A sum of squares for a compass model on a square with a triangular roof

Each site has a spin ½ with Pauli matrices X, Y, Z, and a string is a product of these. Enclose the lowest eigenvalue E₀ of
  (a) H = −Y₁Y₂ − Z₁Z₄ − X₁X₅ − X₂X₃ − Z₂Z₅ − Y₃Y₄
  (b) H = −3X₁X₂ − Y₁Y₄ − 3Z₁Z₅ − 4Z₂Z₃ − 4Y₂Y₅ − X₃X₄
  (c) H = −Z₁Z₂ − X₁X₄ − Z₁Z₅ − X₂X₃ − Y₂Y₅ − Z₃Z₄

Bounds are rounded outwards (lower ones down, upper ones up). Unless stated otherwise, percentages come from the rounded numbers as printed.

(a) Giving each term its own lowest eigenvalue, E₀ ≥ −6. The aim is to write the energy as a constant plus squares A†A, whose means cannot be negative. In A†A, two strings with real coefficients leave a cross term only if they commute, and a relative factor i reverses that. Take
  A₁ = 10 − 3Y₁Y₂ − 3Z₁Z₄ − 2X₁X₅ − 3X₂X₃ − 2Z₂Z₅ − 3Y₃Y₄
    A₁² = 144 − 60Y₁Y₂ − 60Z₁Z₄ − 40X₁X₅ − 60X₂X₃ − 40Z₂Z₅ − 60Y₃Y₄ + 18Y₁Y₂Y₃Y₄ + 18Z₁X₂X₃Z₄ + 12Z₁Z₂Z₄Z₅ + 12X₁X₂X₃X₅ + 12X₁Y₃Y₄X₅ + 12Z₂Y₃Y₄Z₅
  A₂ = 8Y₁Y₂ − 4Y₃Y₄ + 5iZ₁Y₂X₅ − 5iY₁X₂Z₅
    A₂†A₂ = 130 − 64Y₁Y₂Y₃Y₄ − 80X₁X₅ − 80Z₂Z₅
  A₃ = 3Z₁Y₃X₄ + 3X₂Z₃Y₄ + 2Y₁Z₄X₅ + 2Y₂X₃Z₅ − 3X₁Z₂Y₅
    A₃² = 35 − 18Z₁X₂X₃Z₄ − 12X₁Y₃Y₄X₅ − 12Z₂Y₃Y₄Z₅ − 12Z₁Z₂Z₄Z₅ − 12X₁X₂X₃X₅
Let W = 4A₁² + A₂†A₂ + 4A₃², and compare it with the energy term by term:
operator | coefficient in W | in 240H
Y₁Y₂ | 4·(−60) = −240 | −240
Z₁Z₄ | 4·(−60) = −240 | −240
X₁X₅ | 4·(−40) − 80 = −240 | −240
X₂X₃ | 4·(−60) = −240 | −240
Z₂Z₅ | 4·(−40) − 80 = −240 | −240
Y₃Y₄ | 4·(−60) = −240 | −240
Y₁Y₂Y₃Y₄ | 4·18 − 64 = 8 | 0
Z₁X₂X₃Z₄ | 4·18 + 4·(−18) = 0 | 0
Z₁Z₂Z₄Z₅ | 4·12 + 4·(−12) = 0 | 0
X₁X₂X₃X₅ | 4·12 + 4·(−12) = 0 | 0
X₁Y₃Y₄X₅ | 4·12 + 4·(−12) = 0 | 0
Z₂Y₃Y₄Z₅ | 4·12 + 4·(−12) = 0 | 0
1 | 4·144 + 130 + 4·35 = 846 | 0
So 240H = W − 846 − 8Y₁Y₂Y₃Y₄. As ⟨W⟩ ≥ 0 and no string's mean exceeds 1 in size, E₀ ≥ (−846 − 8)/240 = −427/120 ≥ −3.5584.

For an upper bound, take these blocks side by side (unnormalized, with Z = 1 on ↑):
  |↑↑↑⟩ + 2|↑↑↓⟩ + |↑↓↑⟩ − 2|↑↓↓⟩ + 7|↓↑↑⟩ − 3|↓↓↑⟩ − |↓↓↓⟩ on sites 1, 2 and 5, with ⟨Z₁⟩ = −49/69, ⟨X₂⟩ = −16/23, ⟨X₁X₅⟩ = 38/69, ⟨Y₁Y₂⟩ = 8/23, ⟨Z₂Z₅⟩ = 41/69
  |↑↑⟩ + 3|↑↓⟩ + |↓↑⟩ − 3|↓↓⟩ on sites 3 and 4, with ⟨X₃⟩ = ⟨Z₄⟩ = −4/5, ⟨Y₃Y₄⟩ = 3/5
A term's mean is the product of its parts' means in the blocks. This gives ⟨H⟩ = −8/23 − (−49/69)·(−4/5) − 38/69 − (−16/23)·(−4/5) − 41/69 − 3/5 = −74/23 ≤ −3.2173.

Hence −3.5584 ≤ E₀ ≤ −3.2173, a gap of 11% of the trial energy's depth below the spectrum's mean (at 0). Numerically (uncertified) E₀ ≈ −3.4142, so the upper bound has 58% of the slack. Of the unrounded lower bound's slack in the ground state, in shares rounded to add up, the squares in turn hold 18%, 14%, 61%, and the leftover terms 7%.

(b) Term by term, E₀ ≥ −16. Take
  A₁ = 8 − 3X₁X₂ − 3Z₁Z₅ − 4Z₂Z₃ − 4Y₂Y₅
    A₁² = 114 − 48X₁X₂ − 48Z₁Z₅ − 64Z₂Z₃ − 64Y₂Y₅ + 24Z₁Z₂Z₃Z₅
  A₂ = 3Z₁Z₅ − 3Z₂Z₃ + 2iZ₂Y₃X₄ + 2iX₁Y₄Z₅
    A₂†A₂ = 26 − 18Z₁Z₂Z₃Z₅ − 12Y₁Y₄ − 12X₃X₄
Let W = 3A₁² + 4A₂†A₂:
operator | in W | in 48H
X₁X₂ | 3·(−48) = −144 | −144
Y₁Y₄ | 4·(−12) = −48 | −48
Z₁Z₅ | 3·(−48) = −144 | −144
Z₂Z₃ | 3·(−64) = −192 | −192
Y₂Y₅ | 3·(−64) = −192 | −192
X₃X₄ | 4·(−12) = −48 | −48
Z₁Z₂Z₃Z₅ | 3·24 + 4·(−18) = 0 | 0
1 | 3·114 + 4·26 = 446 | 0
So 48H = W − 446. As ⟨W⟩ ≥ 0, E₀ ≥ −223/24 ≥ −9.2917.

For an upper bound, take these blocks side by side:
  |↑↑↓⟩ − |↓↑↑⟩ + 4|↓↓↓⟩ on sites 1, 2 and 5, with ⟨Y₁⟩ = 0, ⟨Z₂⟩ = −7/9, ⟨X₁X₂⟩ = ⟨Y₂Y₅⟩ = 4/9, ⟨Z₁Z₅⟩ = 7/9
  |↑↑⟩ − |↓↑⟩ + 6|↓↓⟩ on sites 3 and 4, with ⟨Z₃⟩ = −18/19, ⟨Y₄⟩ = 0, ⟨X₃X₄⟩ = 6/19
This gives ⟨H⟩ = −3·(4/9) − 3·(7/9) − 4·(−7/9)·(−18/19) − 4·(4/9) − 6/19 = −1489/171 ≤ −8.7076.

Hence −9.2917 ≤ E₀ ≤ −8.7076, a gap of 6.7% of the trial energy's depth below the spectrum's mean (at 0). Numerically E₀ ≈ −9.0881, so the upper bound has 65% of the slack. The squares hold 40%, 60%.

(c) Term by term, E₀ ≥ −6. Take
  A₁ = 2X₂Y₃Z₄ − 3X₁Z₃Y₄ + 2Z₁Y₂X₅ + 3Y₁X₄Z₅ + 3Z₂X₃Y₅
    A₁² = 35 − 12X₁X₂X₃X₄ − 12Y₂Z₃Z₄Y₅ − 18Z₁Z₃Z₄Z₅ − 12X₁Y₂X₄Y₅ − 12Z₁X₂X₃Z₅
  A₂ = 5 − 6X₂X₃ − 6Y₂Y₅ − 5iZ₁Y₂X₃ + 5iZ₁X₂Y₅
    A₂†A₂ = 147 − 60X₂X₃ − 60Y₂Y₅ − 120Z₁Z₂
  A₃ = 5 − 2X₁X₄ − 2Z₁Z₅ − X₂X₃ − Y₂Y₅ − 2Z₃Z₄
    A₃² = 39 − 20X₁X₄ − 20Z₁Z₅ − 10X₂X₃ − 10Y₂Y₅ − 20Z₃Z₄ + 4X₁X₂X₃X₄ + 4X₁Y₂X₄Y₅ + 4Z₁X₂X₃Z₅ + 8Z₁Z₃Z₄Z₅ + 4Y₂Z₃Z₄Y₅
Let W = 2A₁² + A₂†A₂ + 6A₃²:
operator | in W | in 120H
Z₁Z₂ | −120 | −120
X₁X₄ | 6·(−20) = −120 | −120
Z₁Z₅ | 6·(−20) = −120 | −120
X₂X₃ | −60 + 6·(−10) = −120 | −120
Y₂Y₅ | −60 + 6·(−10) = −120 | −120
Z₃Z₄ | 6·(−20) = −120 | −120
X₁X₂X₃X₄ | 2·(−12) + 6·4 = 0 | 0
Y₂Z₃Z₄Y₅ | 2·(−12) + 6·4 = 0 | 0
Z₁Z₃Z₄Z₅ | 2·(−18) + 6·8 = 12 | 0
X₁Y₂X₄Y₅ | 2·(−12) + 6·4 = 0 | 0
Z₁X₂X₃Z₅ | 2·(−12) + 6·4 = 0 | 0
1 | 2·35 + 147 + 6·39 = 451 | 0
So 120H = W − 451 − 12Z₁Z₃Z₄Z₅. Thus E₀ ≥ (−451 − 12)/120 = −463/120 ≥ −3.8584.

For an upper bound, take these blocks side by side:
  5|↑↓⟩ + |↓↑⟩ on sites 1 and 4, with ⟨Z₁⟩ = 12/13, ⟨Z₄⟩ = −12/13, ⟨X₁X₄⟩ = 5/13
  4|↑↓↑⟩ + |↓↑↑⟩ − |↓↓↓⟩ on sites 2, 3 and 5, with ⟨Z₂⟩ = 7/9, ⟨Z₃⟩ = −8/9, ⟨Z₅⟩ = 8/9, ⟨X₂X₃⟩ = ⟨Y₂Y₅⟩ = 4/9
This gives ⟨H⟩ = −(12/13)·(7/9) − 5/13 − (12/13)·(8/9) − 4/9 − 4/9 − (−8/9)·(−12/13) = −425/117 ≤ −3.6324.

Hence −3.8584 ≤ E₀ ≤ −3.6324, a gap of 6.2% of the trial energy's depth below the spectrum's mean (at 0). Numerically E₀ ≈ −3.6955, so the lower bound has 72% of the slack. The squares hold 54%, 19%, 9%, and the leftover terms 18%.